Raising a lower bound with batches of operators: 8 electrons in 6 orbitals of CuF₃ with its Cu–F2, Cu–F3 and Cu–F4 bonds stretched to 3.15 Å

CuF₃, trigonal planar at the metal, with its Cu–F2, Cu–F3 and Cu–F4 bonds stretched from 1.74 to 3.15 Å. It lies in the xz plane. We keep 8 electrons in 6 localized ROHF/def2-SVP orbitals of the triplet, and freeze the other 48. Filled in the mean field: 1 = py(F4), 2 = p(F2) + p(F3), 3 = σ(Cu–F4). Half filled: 4 = d(Cu), 5 = p(F2) − p(F3). Empty: 6 = σ*(Cu–F4).

Let a_p and b_p remove an up and a down electron from orbital p, and E_pq = a_p†a_q + b_p†b_q. Then H = Σ h_pq E_pq + ½ Σ (pq|rs) (E_pq E_rs − δ_qr E_ps) is defined by these rounded integrals, with h_pq = h_qp and (pq|rs) = (qp|rs) = (rs|pq). Any others are set to zero. That can drop small repulsion integrals. With that and the rounding, this H is only a model of the active space. Energies are in millihartree.
h11 = −3142, h22 = −1784, h33 = −2906, h44 = −2454, h55 = −1772, h66 = −2002, h23 = 4, h24 = −51, h26 = 23, h34 = 14, h36 = 476, h46 = −41
(11|11) = 888, (11|22) = 103, (11|33) = 664, (11|44) = 169, (11|55) = 98, (11|66) = 269, (22|22) = 408, (22|33) = 120, (22|44) = 205, (22|55) = 442, (22|66) = 201, (33|33) = 627, (33|44) = 221, (33|55) = 113, (33|66) = 283, (44|44) = 1096, (44|55) = 176, (44|66) = 325, (55|55) = 486, (55|66) = 193, (66|66) = 258
(13|13) = 35, (16|16) = 8, (23|23) = 4, (24|24) = 7, (25|25) = 335, (26|26) = 39, (34|34) = 5, (35|35) = 4, (36|36) = 109, (45|45) = 2, (46|46) = 5, (56|56) = 39
(11|24) = 5, (11|26) = −17, (11|34) = −26, (11|36) = −228, (11|46) = 16, (22|23) = 23, (22|24) = −18, (22|26) = 73, (22|34) = 2, (22|36) = 34, (22|46) = −9, (33|23) = −4, (33|24) = 8, (33|26) = −21, (33|34) = −20, (33|36) = −191, (33|46) = 16, (44|23) = −20, (44|24) = 64, (44|26) = −59, (44|34) = 49, (44|36) = 71, (44|46) = 10, (55|23) = 29, (55|24) = −23, (55|26) = 92, (55|36) = 32, (55|46) = −10, (66|23) = −6, (66|24) = 10, (66|26) = −19, (66|34) = 3, (66|36) = −12, (66|46) = 3
(13|14) = −2, (13|16) = −16, (23|24) = −4, (23|26) = 12, (23|36) = −4, (24|26) = −11, (24|34) = 3, (24|36) = 3, (25|35) = 35, (25|45) = −28, (25|56) = 111, (26|34) = −3, (26|36) = −3, (26|46) = −3, (34|36) = 15, (34|46) = 2, (35|45) = −3, (35|56) = 12, (36|46) = −6, (45|56) = −9

E₀ is the lowest energy of this finite-basis H for 8 electrons with total spin 1. ⟨H⟩ is linear in the moments γ_pq = ⟨E_pq⟩ and Γ(pq|rs) = ⟨E_pq E_rs⟩ − δ_qr γ_ps, the spin-free one- and two-electron reduced density matrices (RDMs). As H is real, we can take the state to be real, with γ_pq = γ_qp and Γ(pq|rs) = Γ(rs|pq) = Γ(qp|sr). Minimizing ⟨H⟩ over all values of the moments that meet a chosen set of necessary conditions is a semidefinite program, and gives a lower bound (the variational 2-RDM method, or bootstrap).

Our operators are the excitations E_pq, the triplet excitations M_pq = √6 b_p†a_q, the singlet pairs S_pq = b_q a_p + b_p a_q, the triplet pairs T_pq = √6 a_q a_p, the hole pairs S† and T†, and c_p = √2 a_p and c†. The square roots only clear fractions. Averaging a state over all directions of its spin leaves γ and Γ unchanged, so we always do so, for trial states too. Then γ and Γ determine the averages of our operators' products.

The N-representability conditions that we impose are:
- Sum rules, two for the number of electrons and one for the total spin: Σ γ_pp = 8, Σ_r Γ(pq|rr) = 7γ_pq and Σ Γ(pq|qp) = −20.
- Box bounds: 0 ≤ γ_pp ≤ 2, 0 ≤ Γ(pp|qq) ≤ 4, and any other γ is within ±1 and Γ within ±2.
- ⟨A†A⟩ ≥ 0 for each single operator A above.
- The square O†O has ⟨O†O⟩ ≥ 0 for every real combination O of the operators in a chosen basis, so that their moment matrix ⟨A†B⟩ is positive semidefinite. It has a block for each type of operator, and the constant 1 counts as type E. Complete blocks give the P (S, T), Q (S†, T†) and G (E, M) conditions.

This H is small enough to diagonalize, so we do that first. To make a trial state, we take the main kets of the exact lowest state, and optimize and round their amplitudes. This trial state, which we don't normalize, gives an upper bound. In its kets, pq creates the singlet pair a_p†b_q† + a_q†b_p†, pp creates a_p†b_p†, and a lone p creates a_p†.
ψ = 50|11 22 33 4 5⟩ − 41|11 33 56 2 4⟩ + 38|11 23 66 4 5⟩ − 18|11 22 66 4 5⟩ − 18|11 25 66 3 4⟩ − 17|11 22 35 4 6⟩ + 14|11 25 33 4 6⟩ − 13|11 33 66 4 5⟩ + 4|11 22 36 4 5⟩ − 3|11 22 66 3 5⟩ − 3|11 24 33 5 6⟩ − 3|11 33 66 2 5⟩ + 2|11 33 44 5 6⟩
Its energy is U ≈ −12320.668. The orbitals hold 2.00, 1.39, 1.59, 1.00, 1.00 and 1.02 electrons. By the gap we mean U minus the lower bound, and by a gain or loss a rise or fall of the lower bound. We also solve with complete blocks beforehand, and use that bound and E₀ to judge our progress and decide when to stop.

We start from 61 operators, and add 22 by a quick search that, after each solve, takes the candidate with the highest estimated gain per operator. That gives this basis:
Complete blocks: c, c†
Block E: 1, E11, E14, E22, E24, E25, E26, E32, E33, E34, E36, E41, E44, E46, E52, E55, E63, E66
Block M: M11, M14, M22, M25, M26, M33, M34, M35, M36, M41, M44, M52, M55, M63, M65, M66
Block S: all but S12, S13, S15, S16, S23, S24, S26, S45 and S46
Block S†: all but S12† and S15†
Block T: T14, T25, T36
Block T†: T14†, T25†, T36†
The bound is then −12392.9.

For a large molecule, one solve for each operator is too slow, so here we add batches of up to 6. A candidate is an operator or small group that would give its block a negative eigenvalue at the minimizer, and its square is that of the lowest eigenvector. In each round we shortlist up to 80 candidates, by cheap estimates that use ψ. Choices are made before rounding, and ties or very near ties are broken arbitrarily. Gains, losses and computed bounds follow from the rounded gaps, so a very small gain or loss shows as zero. Moments, matrix entries, weights and other diagnostics are each rounded from unrounded values, so they can disagree in the last digits, or show as zero when small. Numbers are computed in floating point unless they are called proved. Proved bounds are rounded outwards, and the windows between them come from the printed numbers. By the minimizer we mean the optimal moments, taken near their analytic centre if they aren't unique.

If a square averages to −v at the minimizer, forcing it up to zero should raise the bound by about kv²/2, where k is its stiffness. A new operator often gains more than that, since it allows other squares too. One extra solve gives the stiffness of every square: 1/k = gᵀ(∇²Φ)⁻¹g, where g is the gradient of that average with respect to the independent moments, and Φ = −μ Σ log det is the interior-point solver's barrier, summed over the blocks and scalar inequalities, at the central path's point with μ = gap/200.

Candidates can overlap, if they push the minimizer the same way. With C_ij = g_iᵀ(∇²Φ)⁻¹g_j, the overlap of two is C_ij/√(C_ii C_jj), and a batch's joint estimate is the maximum of w·v − wᵀCw/2 over weights w ≥ 0. We fill batches in several ways: by violation per operator, by estimate per operator, by whatever adds most to the joint estimate per operator, and by estimate within each of the two most promising blocks, if that gives a full batch that is new. To offset the factors √6, we divide the violations in blocks M, T and T† by 3 before comparing them. We then solve again for each batch and keep the best. The gains of single candidates and pairs are shown only for comparison, and the pairs are mostly those with the lowest and highest overlaps.

The dual solution is a certificate: it writes ⟨H⟩ as the bound plus nonnegative terms, such as weighted squares. A term's slack is its value in ψ, so the slacks add up to the gap and show where the bound, or ψ, falls short. In a tight certificate, an operator's square can therefore have a large weight only if the operator nearly annihilates ψ. A certificate's split into squares isn't unique, so squares that we quote in different places can come from different splits.

Round 1. The gap is 72.2.
The candidates in any of the batches:
add | lowest eigenvector of the enlarged matrix | eigenvalue −v | eigenvector's square in ψ | k | kv²/2 | gain
E23 | 0.6 E23 − 0.4 E63 − 0.4 E24 + 0.3 E22 + … | −0.34 | 0.25 | 24 | 1.4 | 4.0
E42 | 0.5 E42 + 0.5 E44 + 0.4 E36 − 0.3 E22 + … | −0.54 | 0.43 | 24 | 3.5 | 5.3
E43 | 0.6 E26 − 0.5 E44 − 0.5 E43 + 0.3 E33 + … | −0.23 | 0.44 | 36 | 1.0 | 5.9
E56 | 0.7 E52 + 0.6 E56 + 0.3 E25 | −0.16 | 0.074 | 79 | 1.0 | 1.8
E62 | 0.6 E62 − 0.5 E34 + 0.4 E26 + 0.3 E33 + … | −0.63 | 0.34 | 17 | 3.4 | 3.9
E64 | 0.7 E64 + 0.5 E32 + 0.3 E26 + 0.3 E36 + … | −0.27 | 0.57 | 13 | 0.5 | 0.8
M24 | 0.8 M24 − 0.3 M11 + 0.3 M22 − 0.3 M36 + … | −1.2 | 1.1 | 0.17 | 0.1 | 1.8
M46 | 0.6 M26 − 0.5 M55 − 0.5 M46 − 0.4 M66 + … | −0.59 | 0.78 | 9.4 | 1.6 | 2.0
M62 | 0.6 M22 − 0.5 M62 + 0.4 M34 + 0.2 M26 + … | −0.86 | 0.50 | 7.2 | 2.7 | 2.9
M64 | 0.6 M26 − 0.5 M55 − 0.5 M64 − 0.3 M66 + … | −0.47 | 1.1 | 8.2 | 0.9 | 1.0
S24 | 0.8 S44 + 0.5 S24 + 0.3 S34 + 0.1 S66 + … | −0.61 | 0.19 | 10 | 1.9 | 2.1
S26 | 0.7 S26 + 0.4 S22 + 0.4 S66 + 0.2 S36 + … | −0.50 | 0.23 | 20 | 2.5 | 3.9
S12† | 0.7 S12† + 0.7 S14† + 0.2 S13† + 0.2 S16† | −0.54 | 0 | 0.19 | <0.1 | 0.1
T13† | 0.9 T13† − 0.3 T14† | −0.069 | 0 | 110 | 0.3 | 0.8
T23†, T24†, T46† | 0.6 T23† + 0.6 T24† + 0.5 T46† − 0.1 T36† | −1.0 | 0.41 | 5.7 | 2.9 | 2.6
T26† | 0.7 T26† − 0.7 T36† | −0.51 | 0.016 | 12 | 1.6 | 1.4
T56† | 0.8 T25† + 0.7 T56† | −0.45 | 0.23 | 10 | 1.0 | 1.0
Some pairs of them:
one | other | overlap | gain from both
E43 | E62 | 0.76 | 8.1
E43 | M64 | 0.17 | 6.7
M24 | S12† | 0.93 | 2.2
T13† | T23†, T24†, T46† | −0.30 | 5.7
The batches:
filled by | candidates | sum of estimates | joint estimate | gain
most violated | E62; S24; S12†; E42; S26; M24 | 11.4 | 6.9 | 11.8
highest estimates | E42; E62; M62; S26; S24; M46 | 15.6 | 8.5 | 11.9
best joint estimate | E42; S26; T26†; T13†; M64; M62 | 11.5 | 10 | 13.0
block T† only | T26†; T56†; T23†, T24†, T46†; T13† | 5.8 | 7.1 | 8.3
block E only | E42; E62; E23; E56; E43; E64 | 10.8 | 6.5 | 16.0
We keep E23, E42, E43, E56, E62 and E64.

Round 2. The gap is 56.2.
Slack in each block or other part of the certificate, leaving out any that rounds to zero: single operators 1, E 43, M 3, S† 8, T† 1.
The candidates in any of the batches:
add | eigenvector | −v | in ψ | k | kv²/2 | gain
E54 | 0.7 E56 + 0.5 E52 − 0.4 E54 + 0.3 E25 | −0.22 | 0.15 | 48 | 1.2 | 2.5
E65 | 0.7 E25 + 0.6 E52 + 0.5 E56 + 0.2 E65 | −0.044 | 0.044 | 860 | 0.8 | 1.0
M46, M64 | 0.6 M55 + 0.5 M64 + 0.4 M46 − 0.3 M26 + … | −0.91 | 1.6 | 2.8 | 1.2 | 1.5
S26 | 0.7 S26 + 0.5 S55 + 0.4 S22 + 0.4 S66 + … | −0.21 | 0.17 | 120 | 2.6 | 2.3
S45 | 0.7 S56 + 0.6 S25 − 0.5 S45 + 0.2 S35 | −0.28 | 0.073 | 110 | 4.3 | 5.1
S12† | 0.7 S12† + 0.5 S13† + 0.4 S16† + 0.09 S14† | −0.22 | 0 | 0.22 | <0.1 | 0.2
T13†, T16† | 0.9 T13† − 0.5 T16† − 0.1 T14† | −0.26 | 0 | 780 | 26 | 46.5
T23† | 0.8 T36† + 0.5 T23† | −0.076 | 0.0080 | 26 | 0.1 | 0.1
T26† | 0.7 T36† − 0.7 T26† | −0.24 | 0.012 | 14 | 0.4 | 0.3
T35†, T56† | 0.7 T25† + 0.6 T56† − 0.4 T35† | −0.38 | 0.053 | 24 | 1.7 | 1.8
Some pairs of them:
one | other | overlap | gain from both
E54 | S45 | 0.52 | 5.1
M46, M64 | S45 | 0.65 | 5.2
S45 | T13†, T16† | 0.01 | 48.5
S45 | T35†, T56† | −0.14 | 7.3
The batches:
filled by | candidates | sum of estimates | joint estimate | gain
most violated | S45; S12†; E54; S26; M46, M64 | 9.3 | 5.5 | 6.0
highest estimates | T13†, T16†; S45; S26; E54; E65 | 34.9 | 30 | 49.8
best joint estimate | T13†, T16†; S45; T35†, T56†; T26† | 32.4 | 33 | 50.2
block T† only | T13†, T16†; T35†, T56†; T26†; T23† | 28.2 | 29 | 48.9
We keep S45, T13†, T16†, T26†, T35† and T56†. The new certificate has S45 in the square of S25 + 0.74 S56 + 0.2 S35 − 0.09 S45, with weight 38, and its cross terms with S45 supply −5.1 of the coefficient −18 of Γ(45|56) in ⟨H⟩.

Round 3. The gap is 5.99.
The candidates in any of the batches:
add | eigenvector | −v | in ψ | k | kv²/2 | gain
E12 | 0.7 E12 − 0.7 E14 | −0.022 | <0.0001 | 0.015 | <0.01 | 0.00
E12, E13 | 0.7 E12 + 0.7 E13 − 0.1 E14 | −0.12 | <0.001 | 0.015 | <0.01 | 0.00
E35 | 0.6 E25 + 0.6 E52 + 0.5 E56 − 0.2 E35 | −0.027 | 0.039 | 1200 | 0.44 | 0.45
E45 | 0.7 E45 − 0.6 E52 − 0.4 E56 − 0.1 E25 | −0.025 | 0.12 | 13 | <0.01 | 0.04
E53 | 0.7 E52 + 0.6 E56 + 0.5 E25 + 0.1 E53 | −0.011 | 0.023 | 830 | 0.05 | 0.17
E54 | 0.7 E54 + 0.5 E52 + 0.4 E56 + 0.2 E25 | −0.027 | 0.13 | 11 | <0.01 | 0.03
E65 | 0.6 E25 + 0.6 E52 + 0.5 E56 + 0.2 E65 | −0.038 | 0.043 | 1200 | 0.87 | 0.77
M23 | 0.7 M11 − 0.5 M23 + 0.3 M63 + 0.3 M33 + … | −0.15 | 0.070 | 0.0089 | <0.01 | 0.25
M32 | 0.8 M11 − 0.5 M32 − 0.2 M36 + 0.1 M22 + … | −0.15 | 0.084 | 0.0051 | <0.01 | 0.00
M46 | 0.6 M66 + 0.6 M36 − 0.4 M26 + 0.1 M46 + … | −0.018 | 0.082 | 230 | 0.04 | 0.09
M62 | 0.7 M66 − 0.5 M26 + 0.4 M36 + 0.2 M62 + … | −0.019 | 0.088 | 190 | 0.03 | 0.09
S26 | 0.5 S55 + 0.5 S26 + 0.4 S66 − 0.3 S36 + … | −0.078 | 0.11 | 90 | 0.27 | 0.29
S12† | 0.7 S12† + 0.7 S13† − 0.1 S14† + … | −0.14 | 0 | 0.015 | <0.01 | 0.01
T23† | 0.7 T23† + 0.7 T36† + 0.2 T26† | −0.045 | 0.0017 | 30 | 0.03 | 0.07
T23†, T34† | 0.7 T23† + 0.5 T36† + 0.4 T34† + 0.3 T26† | −0.13 | 0.092 | 14 | 0.12 | 0.17
Some pairs of them:
one | other | overlap | gain from both
E12, E13 | S12† | 1.00 | 0.03
E35 | T23† | −0.29 | 0.56
M23 | M32 | 1.00 | 0.31
M46 | S26 | −0.01 | 0.38
The batches:
filled by | candidates | sum of estimates | joint estimate | gain
most violated | S12†; S26; E12, E13; M23; M32 | 0.27 | 0.28 | 0.57
highest estimates | E65; E35; S26; T23†, T34†; E53 | 1.75 | 1.4 | 1.70
best joint estimate | E65; E53; T23†; E35; M62; M46 | 1.46 | 1.5 | 1.83
block E only | E65; E35; E53; E54; E45; E12 | 1.36 | 1.2 | 1.78
We keep E35, E53, E65, M46, M62 and T23†.

With 18 operators added, the bound is −12324.83 and the gap is 4.16. We stop here, because little is left to gain in this way.

To judge what completing one block would gain, we can add up kv²/2 over the negative eigenvectors that it would have at the last minimizer:
block | lowest eigenvalue | Σ kv²/2 | gain
E | −0.16 | 0.11 | 0.41
M | −0.37 | <0.01 | 0.27
S | −0.072 | 0.02 | 0.25
S† | −0.16 | <0.01 | 0.00
T | 0.36 | 0 | 0.00
T† | −0.16 | 0.01 | 0.03
Completing every block, which gives all of P, Q and G, would leave a gap of 3.49. Adding the T1 and T2 conditions as well, ⟨O†O + OO†⟩ ≥ 0 for every cubic O, would leave 1.422.

Call an orbital full if it holds over 1.5 electrons in ψ, empty if under 0.5, and otherwise half-full. This is what the bound loses when a whole class of operators is taken out of the basis, leaving aside the constant and any linear operators:
block | takes electrons from | puts them into | operators | loss
E | full | full | 2 | 7.43
E | half-full | full | 5 | 14.06
E | half-full | half-full | 14 | 430
E | full | half-full | 5 | 3.90
M | full | full | 2 | 0.00
M | half-full | full | 4 | 0.85
M | half-full | half-full | 10 | 1.53
M | full | half-full | 2 | 0.15
S | full, full | – | 2 | 0.03
S | full, half-full | – | 4 | 0.30
S | half-full, half-full | – | 7 | 0.93
S† | – | full, full | 3 | 121.9
S† | – | full, half-full | 6 | 110.2
S† | – | half-full, half-full | 10 | 381
T | full, half-full | – | 2 | 0.00
T | half-full, half-full | – | 1 | 0.00
T† | – | full, full | 1 | 41.7
T† | – | full, half-full | 5 | 42.6
T† | – | half-full, half-full | 3 | 0.64

The sum-of-squares certificate for the conditions that we chose, rounded to rational numbers and verified in exact arithmetic, proves E₀ ≥ −12324.83. These are some of its main squares:
weight | operator | slack
279 | S25† + 0.28 S56† + 0.11 S35† − 0.09 S45† | 0.20
270 | E44 + 0.26 E66 − 0.2 E26 − 1.98 + … | 0.31
126 | S33† − 0.78 S36† + 0.18 S66† − 0.11 S34† + … | 1.10
35 | E11 + 0.8 E33 + 0.71 E66 − 3.96 + … | 0.15
25 | E25 + 0.92 E52 + 0.73 E56 + 0.26 E65 + … | 0.68
5.7 | M66 + 0.89 M36 − 0.74 M26 + 0.17 M62 + … | 0.50
To see why S25† and S56† go together, note that S25†|11 33 66 4 5⟩ = −0.5 S56†|11 33 56 2 4⟩. These kets have amplitudes −13 and −41 in ψ, so they cancel in S25† + 0.16 S56†. Its square averages to 0.0014 in ψ, against 0.032 for S25† alone.
Note that E44|11 33 56 2 4⟩ = |11 33 56 2 4⟩. So this ket of ψ is annihilated by E44 − 1. Its square averages to 0.003 in ψ, against 1.0 for E44 alone.
Note that S36†|11 22 35 4 6⟩ = 0.5 S33†|11 22 66 4 5⟩ and S36†|11 22 36 4 5⟩ = −S33†|11 22 66 4 5⟩. In ψ, |11 22 35 4 6⟩, |11 22 36 4 5⟩ and |11 22 66 4 5⟩ have amplitudes −17, 4 and −18, so they cancel in S36† − 0.69 S33†. Its square averages to less than 0.00001 in ψ, against 0.072 for S36† alone.

With the trial state, we have proved −12324.83 ≤ E₀ ≤ −12320.66, a window of 4.17. Our earlier diagonalization gave E₀ ≈ −12322.03, so the lower bound is off by 2.80 and the upper by 1.37.